Sharing out the kinetic energy in H₈⁷⁺ as a piece of the honeycomb lattice

Nuclei 1–8, each of charge 1, are fixed in the xy plane at (0,0), (1,1), (3,1), (4,0), (6,0), (7,1), (9,1) and (10,0), with x in units of 0.3 and y in units of 0.3√3. An electron in ℝ³, at distances r₁, …, r₈ from them, has H = −½Δ − 1/r₁ − … − 1/r₈ in atomic units. How well do fragments of fewer than 8 nuclei bound its ground energy E from below?

Bounds are rounded outwards (lower ones down, upper ones up). Gaps, and the percentages of them closed, come from the printed bounds.

The point group C₂v makes the sites within {1,8}, {2,7}, {3,6} and {4,5} equivalent. The distances are
site | to 1 | to 2 | to 3 | to 4 | to 5 | to 6 | to 7 | to 8
1 | 0 | 0.6 | 1.04 | 1.2 | 1.8 | 2.16 | 2.75 | 3
2 | 0.6 | 0 | 0.6 | 1.04 | 1.59 | 1.8 | 2.4 | 2.75
3 | 1.04 | 0.6 | 0 | 0.6 | 1.04 | 1.2 | 1.8 | 2.16
4 | 1.2 | 1.04 | 0.6 | 0 | 0.6 | 1.04 | 1.59 | 1.8

If H is an average of Hamiltonians with charges on fewer sites, E is at least the average of their ground energies, since H's ground state is a trial state for each of these fragments. If each fragment's weight is shared among its images under C₂v, it's enough to match the total charges 2 on {1,8}, 2 on {2,7}, 2 on {3,6} and 2 on {4,5}. Single atoms do best with charge 8 each and the weights 1/4, 1/4, 1/4 and 1/4, which gives E ≥ −32. For more sites, a search with linear programs picks weights, and charges in steps of 0.5. Beyond pairs it skips some sets of sites, favouring the most spread out. Pairs are certified in spheroidal coordinates, larger fragments by Birman–Schwinger.

With nearest-neighbour pairs:
−½Δ − 4/r₁ − 4/r₂ (sites 0.6 apart) ≥ −16.22, weight 1/2
−½Δ − 4/r₃ − 4/r₄ (sites 0.6 apart) ≥ −16.22, weight 1/2
The charges add up: (1/2)(4) = 2 on {1,8}; (1/2)(4) = 2 on {2,7}; (1/2)(4) = 2 on {3,6}; (1/2)(4) = 2 on {4,5}. So E ≥ −(1/2)(16.22) − (1/2)(16.22) ≥ −16.22.

With all pairs:
−½Δ − 4/r₁ − 4/r₆ (sites 2.16 apart) ≥ −9.88, weight 1/2
−½Δ − 4/r₂ − 4/r₅ (sites 1.59 apart) ≥ −10.67, weight 1/2
The charges add up: (1/2)(4) = 2 on {1,8}; (1/2)(4) = 2 on {2,7}; (1/2)(4) = 2 on {3,6}; (1/2)(4) = 2 on {4,5}. So E ≥ −(1/2)(9.88) − (1/2)(10.67) ≥ −10.28.

With triples:
−½Δ − 2.5/r₁ − 2.5/r₃ − 3/r₆ (sites 1.04, 2.16, 1.2 apart) ≥ −8.43, weight 13/74
−½Δ − 2.5/r₁ − 2/r₄ − 2.5/r₆ (sites 1.2, 2.16, 1.04 apart) ≥ −6.89, weight 9/74
−½Δ − 3/r₁ − 2.5/r₄ − 3/r₆ ≥ −9.07, weight 9/37
−½Δ − 2.5/r₁ − 2.5/r₄ − 3/r₇ (sites 1.2, 2.75, 1.59 apart) ≥ −7.39, weight 39/185
−½Δ − 2.5/r₂ − 2.5/r₄ − 3/r₇ (sites 1.04, 2.4, 1.59 apart) ≥ −7.79, weight 46/185
The charges add up: (13/74)(2.5) + (9/74)(2.5) + (9/37)(3) + (39/185)(2.5) = 2 on {1,8}; (39/185)(3) + (46/185)(5.5) = 2 on {2,7}; (13/74)(5.5) + (9/74)(2.5) + (9/37)(3) = 2 on {3,6}; (9/74)(2) + (9/37)(2.5) + (39/185)(2.5) + (46/185)(2.5) = 2 on {4,5}. So E ≥ −(13/74)(8.43) − (9/74)(6.89) − (9/37)(9.07) − (39/185)(7.39) − (46/185)(7.79) ≥ −8.02.

With quadruples:
−½Δ − 2/r₁ − 2/r₃ − 2/r₅ − 2/r₇ (sites 1.04, 1.8, 2.75, 1.04, 1.8, 1.04 apart) ≥ −7.41, weight 1
Its images average to H, so E ≥ −7.41.

All 8 nuclei together, with 11 Sturmian shells each, give −7.2043 ≤ E ≤ −7.1958 in 1.2 s. Gaps are measured from −7.1958.
fragments | site sets tried | lower | gap/(−E) | previous gap closed | added time
atoms | 4 | −32 | 345% | – | –
nearest-neighbour pairs | 4 | −16.22 | 125% | 64% | 60 ms
all pairs | 16 | −10.28 | 43% | 66% | 0.4 s
triples | 16 | −8.02 | 11% | 73% | 23 s
quadruples | 13 | −7.41 | 3.0% | 74% | 21 s

By weight, the chosen pairs are 1.88 apart, against 1.42 over all 28 pairs. Searching again without one pair and its equivalents takes −10.28 to −10.30 for {1,6} and −10.30 for {2,5}. The pair bound lets each fragment choose its own state, with these uncertified moments:
state | ⟨−½Δ⟩ | ⟨1/r⟩ at 1,8 | ⟨1/r⟩ at 2,7 | ⟨1/r⟩ at 3,6 | ⟨1/r⟩ at 4,5
{1,6}, charges 4, 4 | 7.86 | 2.22 | – | 2.22 | –
{2,5}, charges 4, 4 | 7.44 | – | 2.26 | – | 2.26
all 8 | 2.0 | 0.726 | 0.919 | 1.38 | 1.59
On average they pay 7.65 of kinetic energy for 17.9 of attraction, where the real state pays 2.0 for 9.2.

The nuclei repel by at least 25.82, so the −16.22 from nearest-neighbour pairs, unlike the atoms' bound, puts this geometry above −0.5, the energy of hydrogen and 7 distant bare nuclei.